BHe⁵⁺ at a bond length of 0.18: a two-sided bound from Temple's inequality, with a James–Coolidge function

Electrons 1 and 2 move around two fixed nuclei on the z axis: A, of charge 5, at z = −0.09, and B, of charge 2, at z = 0.09. The boron nucleus is A, not B. Electron 1's distances from them are a₁ and b₁, electron 2's are a₂ and b₂, u is the distance between the electrons, and ∇ acts on the coordinates of both. E is the ground-state energy. In atomic units, without the constant Coulomb energy between A and B,
  H = −∇²/2 + V, with V = −5/a₁ − 5/a₂ − 2/b₁ − 2/b₂ + 1/u.
The task is to bound E from both sides, without a basis set. Proved bounds are rounded outwards at each step, starting from unrounded values, and the window comes from the printed bounds.

Use the prolate spheroidal coordinates λ₁ = (a₁ + b₁)/0.18 and μ₁ = (a₁ − b₁)/0.18, let p₁ = λ₁² − μ₁², and likewise for electron 2, so that V = 1/u − 700λ₁/(9p₁) − 700λ₂/(9p₂) + 100μ₁/(3p₁) + 100μ₂/(3p₂). The ground state is unique and positive, so it is a function of λ₁, μ₁, λ₂, μ₂ and u that is symmetric in 1 and 2. With Δ = ∇²,
  |∇λ₁|² = 10000(λ₁² − 1)/(81p₁), |∇μ₁|² = 10000(1 − μ₁²)/(81p₁), |∇u|² = 2, Δλ₁ = 20000λ₁/(81p₁), Δμ₁ = −20000μ₁/(81p₁), Δu = 4/u,
  ∇λ₁·∇u = (λ₁(p₁ − λ₂² − μ₂² + 10000u²/81) + 2λ₂μ₁μ₂)/(2up₁),
  ∇μ₁·∇u = −(μ₁(−p₁ − λ₂² − μ₂² + 10000u²/81) + 2λ₁λ₂μ₂)/(2up₁),
and likewise with 1 and 2 exchanged. The other products of gradients are 0.

Let E₁ be the next level among states of this form. On these states (H − E)(H − E₁) ≥ 0, as no level lies between. For a trial state with mean ⟨H⟩ < E₁ and variance σ² = ⟨H²⟩ − ⟨H⟩², that gives
  ⟨H⟩ − σ²/(E₁ − ⟨H⟩) ≤ E ≤ ⟨H⟩ (Temple's inequality).
E₁ may be replaced by a proved lower bound that is still above ⟨H⟩, but not by a variational estimate, which is too high. So first bound E₁ from below.

Leaving out the repulsion can only lower each level, and leaves sums of two orbital energies. The two orbitals have opposite angular momenta about the axis, and a larger angular momentum costs more. The lowest such state of this form is 1σ², and every other is at least as high as 1σ2σ or 1π².

To bound the orbital energies from below, let T = (k² − ∇²)/2 for one electron, and let −U be its attraction to the nuclei. By the Birman–Schwinger principle, it has as many levels below −k²/2 as kT⁻¹U has eigenvalues above k. For one nucleus of charge Z, that operator's eigenvalues are Z/n, and its eigenfunctions are the Sturmians of shell n, which are hydrogen-like orbitals that all have the exponent k. Keep the shells n ≤ N on each nucleus, and raise its other eigenvalues to Z/(N + 1). The result is the constant 7/(N + 1) plus an operator of finite rank, whose eigenvalues come from the Sturmians' overlaps, such as (1 + kR) exp(−kR) for two 1s Sturmians a distance R apart. Solving for k, separately for each parity in x and y, gives these lower bounds:
  orbital | N = 1 | N = 2 | N = 3
  1σ | −21.45 | −21.17 | −21.10
  2σ | −6.86 | −6.44 | −6.41
  1π | −6.13 | −6.03 | −6.02
Those for N = 3 were verified in interval arithmetic. They give −27.51 for 1σ2σ and −12.04 for 1π², which proves E₁ ≥ −27.51.

Now take ψ = P exp(−S), with P a polynomial and S = α(λ₁ + λ₂) + β(μ₁ + μ₂). Then
  Hψ = (WP + ∇S·∇P − ΔP/2) exp(−S), with W = V + ΔS/2 − |∇S|²/2.
If every term of P has a factor 1 + u/2 or u², the pole 1/u cancels. The variance is the mean square of Hψ/ψ − ⟨H⟩, the deviation of the local energy. The tables of regions show where that is large, but do not steer the search. Each round screens the unused terms in a fixed list of 46, with rough integrals and exponents. It shortlists the three that look best and, at random, up to three that look poorer, optimizes these more accurately, and keeps whichever gives the least σ². From round 4 on, it also keeps the runner-up, not counting near-ties, if that cuts σ² by a further 12% or so. For each state that is kept, P is optimized again after S is rounded. These rounds are only computed, and the last state is then treated rigorously.

Start with S = 0.57(λ₁ + λ₂) + 0.3(μ₁ + μ₂) and P = 1 + u/2.
Then ⟨H⟩ ≈ −38.39 and σ² ≈ 8.6. Temple's correction is about 8.6/11 ≈ 0.78.

Round 1. Of five regions, which may overlap, these have the largest shares of the variance:
  region | probability | share of σ² | mean deviation there
  u < 0.2 | 15% | 32% | −0.2
  an electron within 0.1 of a nucleus | 28% | 76% | 0.2
  μ₁μ₂ > 0.4 | 12% | 21% | −2.3
With the parameters that minimize σ² for each shortlisted term:
  term | its coefficient | ⟨H⟩ | σ²
  (1 + u/2)(λ₁μ₂² + λ₂μ₁²) | 0.0097 | −38.42 | 3.17
  (1 + u/2)(μ₁² + μ₂²) | 0.041 | −38.42 | 1.53
  u⁴ | no gain (meaning under about 1%)
  (1 + u/2)(λ₁μ₁² + λ₂μ₂²) | 0.030 | −38.40 | 3.19
Keep (1 + u/2)(μ₁² + μ₂²). Rounded, S = 0.556(λ₁ + λ₂) + 0.276(μ₁ + μ₂) and P = (1 + u/2)(1 + 0.04(μ₁² + μ₂²)).
Then ⟨H⟩ ≈ −38.42 and σ² ≈ 1.5. Temple's correction is about 1.5/11 ≈ 0.14.

Round 2. Of five regions, which may overlap, these have the largest shares of the variance:
  region | probability | share of σ² | mean deviation there
  u < 0.2 | 14% | 34% | −1.3
  an electron within 0.1 of a nucleus | 27% | 37% | −0.1
  μ₁μ₂ > 0.4 | 12% | 22% | −1.0
With the parameters that minimize σ² for each shortlisted term:
  term | its coefficient | ⟨H⟩ | σ²
  u²(λ₁ + λ₂) | −0.024 | −38.437 | 1.00
  u³ | −0.27 | −38.437 | 1.02
  u³(λ₁μ₁ + λ₂μ₂) | 0.013 | −38.425 | 1.50
  (1 + u/2)(λ₁μ₂² + λ₂μ₁²) | no gain
  u²(μ₁ + μ₂) | 0.050 | −38.425 | 1.46
  u² | −0.33 | −38.444 | 0.433
Keep u². Rounded, S = 0.548(λ₁ + λ₂) + 0.276(μ₁ + μ₂) and P = (1 + u/2)(1 + 0.043(μ₁² + μ₂²)) − 0.3u².
Then ⟨H⟩ ≈ −38.445 and σ² ≈ 0.45. Temple's correction is about 0.45/11 ≈ 0.041.

Round 3. Of five regions, which may overlap, these have the largest shares of the variance:
  region | probability | share of σ² | mean deviation there
  u < 0.2 | 15% | 35% | −0.5
  an electron within 0.1 of a nucleus | 27% | 53% | −0.1
  μ₁μ₂ > 0.4 | 13% | 22% | −0.1
With the parameters that minimize σ² for each shortlisted term:
  term | its coefficient | ⟨H⟩ | σ²
  u⁴ | 0.11 | −38.445 | 0.365
  u³ | 0.21 | −38.446 | 0.333
  (1 + u/2)(μ₁ + μ₂) | −0.016 | −38.444 | 0.428
  (1 + u/2)(λ₁²μ₂ + λ₂²μ₁) | no gain
  u³(λ₁ + λ₂) | 0.0091 | −38.445 | 0.370
  u⁴(μ₁ + μ₂) | no gain
Keep u³. Rounded, S = 0.547(λ₁ + λ₂) + 0.275(μ₁ + μ₂) and P = (1 + u/2)(1 + 0.043(μ₁² + μ₂²)) − 0.5u² + 0.2u³.
Then ⟨H⟩ ≈ −38.445 and σ² ≈ 0.34. Temple's correction is about 0.34/11 ≈ 0.031.

Round 4. Of five regions, which may overlap, these have the largest shares of the variance:
  region | probability | share of σ² | mean deviation there
  u < 0.2 | 15% | 27% | within ±0.05
  an electron within 0.1 of a nucleus | 27% | 57% | −0.1
  μ₁μ₂ > 0.4 | 13% | 20% | 0.1
With the parameters that minimize σ² for each shortlisted term:
  term | its coefficient | ⟨H⟩ | σ²
  u²(λ₁²μ₂ + λ₂²μ₁) | no gain
  (1 + u/2)(λ₁²λ₂ + λ₁λ₂²) | −0.00010 | −38.447 | 0.293
  (1 + u/2)(μ₁³ + μ₂³) | 0.0035 | −38.446 | 0.282
  u²(λ₁ + λ₂) | no gain
  u²(μ₁³ + μ₂³) | 0.016 | −38.446 | 0.305
The table's best two together give σ² ≈ 0.243.
Keep (1 + u/2)(μ₁³ + μ₂³) and (1 + u/2)(λ₁²λ₂ + λ₁λ₂²). Rounded, S = 0.545(λ₁ + λ₂) + 0.28(μ₁ + μ₂) and P = (1 + u/2)(1 + 0.044(μ₁² + μ₂²) + 0.004(μ₁³ + μ₂³) − 0.0001(λ₁²λ₂ + λ₁λ₂²)) − 0.5u² + 0.26u³.
Then ⟨H⟩ ≈ −38.447 and σ² ≈ 0.25. Temple's correction is about 0.25/11 ≈ 0.023.

Round 5. Of five regions, which may overlap, these have the largest shares of the variance:
  region | probability | share of σ² | mean deviation there
  u < 0.2 | 15% | 29% | −0.1
  an electron within 0.1 of a nucleus | 27% | 57% | −0.1
  μ₁μ₂ > 0.4 | 13% | 26% | 0.1
With the parameters that minimize σ² for each shortlisted term:
  term | its coefficient | ⟨H⟩ | σ²
  u³(μ₁² + μ₂²) | −0.026 | −38.446 | 0.220
  u⁴(μ₁ + μ₂) | no gain
  u²(μ₁² + μ₂²) | −0.023 | −38.446 | 0.214
  u²(λ₁² + λ₂²) | no gain
  (1 + u/2)(λ₁³ + λ₂³) | 0.000044 | −38.447 | 0.235
One more, within 2% of the best, is left out of the table.
Keep u²(μ₁² + μ₂²). Rounded, S = 0.543(λ₁ + λ₂) + 0.279(μ₁ + μ₂) and P = (1 + u/2)(1 + 0.046(μ₁² + μ₂²) + 0.003(μ₁³ + μ₂³) − 0.00014(λ₁²λ₂ + λ₁λ₂²)) − 0.53u² + 0.3u³ − 0.02u²(μ₁² + μ₂²).
Then ⟨H⟩ ≈ −38.446 and σ² ≈ 0.22. Temple's correction is about 0.22/11 ≈ 0.020.

Round 6. With the parameters that minimize σ² for each shortlisted term:
  term | its coefficient | ⟨H⟩ | σ²
  u³(λ₁μ₁ + λ₂μ₂) | no gain
  u²(λ₁ + λ₂) | 0.022 | −38.447 | 0.193
  λ₁λ₂u² | 0.0027 | −38.446 | 0.202
  (1 + u/2)(λ₁² + λ₂²) | no gain
One more, within 2% of the best, is left out of the table.
Keep u²(λ₁ + λ₂). Rounded, S = 0.543(λ₁ + λ₂) + 0.28(μ₁ + μ₂) and P = (1 + u/2)(1 + 0.046(μ₁² + μ₂²) + 0.0038(μ₁³ + μ₂³) − 0.0002(λ₁²λ₂ + λ₁λ₂²)) − 0.6u² + 0.13u³ − 0.02u²(μ₁² + μ₂²) + 0.022u²(λ₁ + λ₂).
Then ⟨H⟩ ≈ −38.446 and σ² ≈ 0.20. Temple's correction is about 0.20/11 ≈ 0.018.

Round 7. Of five regions, which may overlap, these have the largest shares of the variance:
  region | probability | share of σ² | mean deviation there
  u < 0.2 | 15% | 27% | within ±0.05
  an electron within 0.1 of a nucleus | 27% | 47% | within ±0.05
  μ₁μ₂ > 0.4 | 13% | 26% | 0.3
With the parameters that minimize σ² for each shortlisted term:
  term | its coefficient | ⟨H⟩ | σ²
  (1 + u/2)(λ₁μ₂ + λ₂μ₁) | −0.00082 | −38.447 | 0.187
  (1 + u/2)(λ₁μ₁ + λ₂μ₂) | 0.0031 | −38.448 | 0.173
  u⁴ | −0.15 | −38.447 | 0.180
  μ₁μ₂u² | −0.028 | −38.447 | 0.183
Keep (1 + u/2)(λ₁μ₁ + λ₂μ₂). Rounded, S = 0.542(λ₁ + λ₂) + 0.281(μ₁ + μ₂) and P = (1 + u/2)(1 + 0.047(μ₁² + μ₂²) + 0.004(μ₁³ + μ₂³) − 0.0002(λ₁²λ₂ + λ₁λ₂²) + 0.003(λ₁μ₁ + λ₂μ₂)) − 0.58u² + 0.12u³ − 0.02u²(μ₁² + μ₂²) + 0.022u²(λ₁ + λ₂).
Then ⟨H⟩ ≈ −38.447 and σ² ≈ 0.18. Temple's correction is about 0.18/11 ≈ 0.016.

Round 8. With the parameters that minimize σ² for each shortlisted term:
  term | its coefficient | ⟨H⟩ | σ²
  u²(λ₁μ₁² + λ₂μ₂²) | no gain
  μ₁μ₂u² | −0.029 | −38.448 | 0.163
  u²(λ₁λ₂μ₁ + λ₁λ₂μ₂) | −0.00073 | −38.448 | 0.169
  u²(λ₁μ₂² + λ₂μ₁²) | no gain
  u⁴ | −0.14 | −38.448 | 0.160
One more, within 2% of the best, is left out of the table.
Keep u⁴. Rounded, S = 0.542(λ₁ + λ₂) + 0.281(μ₁ + μ₂) and P = (1 + u/2)(1 + 0.047(μ₁² + μ₂²) + 0.004(μ₁³ + μ₂³) − 0.0002(λ₁²λ₂ + λ₁λ₂²) + 0.003(λ₁μ₁ + λ₂μ₂)) − 0.66u² + 0.3u³ − 0.02u²(μ₁² + μ₂²) + 0.024u²(λ₁ + λ₂) − 0.14u⁴.
Then ⟨H⟩ ≈ −38.448 and σ² ≈ 0.16. Temple's correction is about 0.16/11 ≈ 0.015.

Round 9. Of five regions, which may overlap, these have the largest shares of the variance:
  region | probability | share of σ² | mean deviation there
  u < 0.2 | 15% | 28% | within ±0.05
  an electron within 0.1 of a nucleus | 27% | 48% | −0.1
  μ₁μ₂ > 0.4 | 13% | 26% | 0.2
With the parameters that minimize σ² for each shortlisted term:
  term | its coefficient | ⟨H⟩ | σ²
  (1 + u/2)(λ₁λ₂μ₁ + λ₁λ₂μ₂) | −0.00054 | −38.448 | 0.149
  (1 + u/2)(λ₁μ₂² + λ₂μ₁²) | no gain
  u²(λ₁μ₂² + λ₂μ₁²) | no gain
Two more, within 2% of the best, are left out of the table.
Keep (1 + u/2)(λ₁λ₂μ₁ + λ₁λ₂μ₂). Rounded, S = 0.542(λ₁ + λ₂) + 0.281(μ₁ + μ₂) and P = (1 + u/2)(1 + 0.047(μ₁² + μ₂²) + 0.004(μ₁³ + μ₂³) − 0.00023(λ₁²λ₂ + λ₁λ₂²) + 0.005(λ₁μ₁ + λ₂μ₂) − 0.0005(λ₁λ₂μ₁ + λ₁λ₂μ₂)) − 0.66u² + 0.3u³ − 0.02u²(μ₁² + μ₂²) + 0.025u²(λ₁ + λ₂) − 0.14u⁴.
Then ⟨H⟩ ≈ −38.448 and σ² ≈ 0.15. Temple's correction is about 0.15/11 ≈ 0.014.

Round 10. With the parameters that minimize σ² for each shortlisted term:
  term | its coefficient | ⟨H⟩ | σ²
  u²(μ₁²μ₂ + μ₁μ₂²) | no gain
  λ₁λ₂u² | 0.0033 | −38.448 | 0.139
  λ₁λ₂(1 + u/2) | no gain
Three more, within 2% of the best, are left out of the table.
Keep λ₁λ₂u². Rounded, S = 0.542(λ₁ + λ₂) + 0.281(μ₁ + μ₂) and P = (1 + u/2)(1 + 0.046(μ₁² + μ₂²) + 0.004(μ₁³ + μ₂³) − 0.00027(λ₁²λ₂ + λ₁λ₂²) + 0.005(λ₁μ₁ + λ₂μ₂) − 0.0006(λ₁λ₂μ₁ + λ₁λ₂μ₂)) − 0.64u² + 0.44u³ − 0.02u²(μ₁² + μ₂²) + 0.012u²(λ₁ + λ₂) − 0.2u⁴ + 0.003λ₁λ₂u².
Then ⟨H⟩ ≈ −38.448 and σ² ≈ 0.14. Temple's correction is about 0.14/11 ≈ 0.013.

Round 11. Of five regions, which may overlap, these have the largest shares of the variance:
  region | probability | share of σ² | mean deviation there
  u < 0.2 | 15% | 30% | within ±0.05
  an electron within 0.1 of a nucleus | 27% | 53% | −0.1
  μ₁μ₂ > 0.4 | 13% | 27% | 0.1
With the parameters that minimize σ² for each shortlisted term:
  term | its coefficient | ⟨H⟩ | σ²
  (1 + u/2)(λ₁³ + λ₂³) | 0.000062 | −38.448 | 0.130
  u³(λ₁μ₂ + λ₂μ₁) | no gain
Three more, within 2% of the best, are left out of the table.
Keep (1 + u/2)(λ₁³ + λ₂³). Rounded, S = 0.541(λ₁ + λ₂) + 0.281(μ₁ + μ₂) and P = (1 + u/2)(1 + 0.046(μ₁² + μ₂²) + 0.004(μ₁³ + μ₂³) − 0.0003(λ₁²λ₂ + λ₁λ₂²) + 0.005(λ₁μ₁ + λ₂μ₂) − 0.0006(λ₁λ₂μ₁ + λ₁λ₂μ₂) + 0.00006(λ₁³ + λ₂³)) − 0.63u² + 0.56u³ − 0.02u²(μ₁² + μ₂²) − 0.003u²(λ₁ + λ₂) − 0.26u⁴ + 0.0055λ₁λ₂u².
Then ⟨H⟩ ≈ −38.448 and σ² ≈ 0.13. Temple's correction is about 0.13/11 ≈ 0.012.
One more round still finds a gain, but only 11 rounds were planned, so stop here.

For the last state kept, Neumann's expansion of 1/u reduces the integrals to one dimension, where they were enclosed in interval arithmetic. One term of (Hψ)² has a factor 1/u², which that expansion can't treat. It is the square of a vector's component along the line between the electrons, and where they are close it was bounded by the whole vector's square, which adds a little to the variance. The result is ⟨H⟩ ≈ −38.44799 and σ² ≤ 0.134. Temple's correction is at most 0.134/10.9 ≤ 0.0123, which proves −38.4603 ≤ E ≤ −38.4479, a window of 0.012.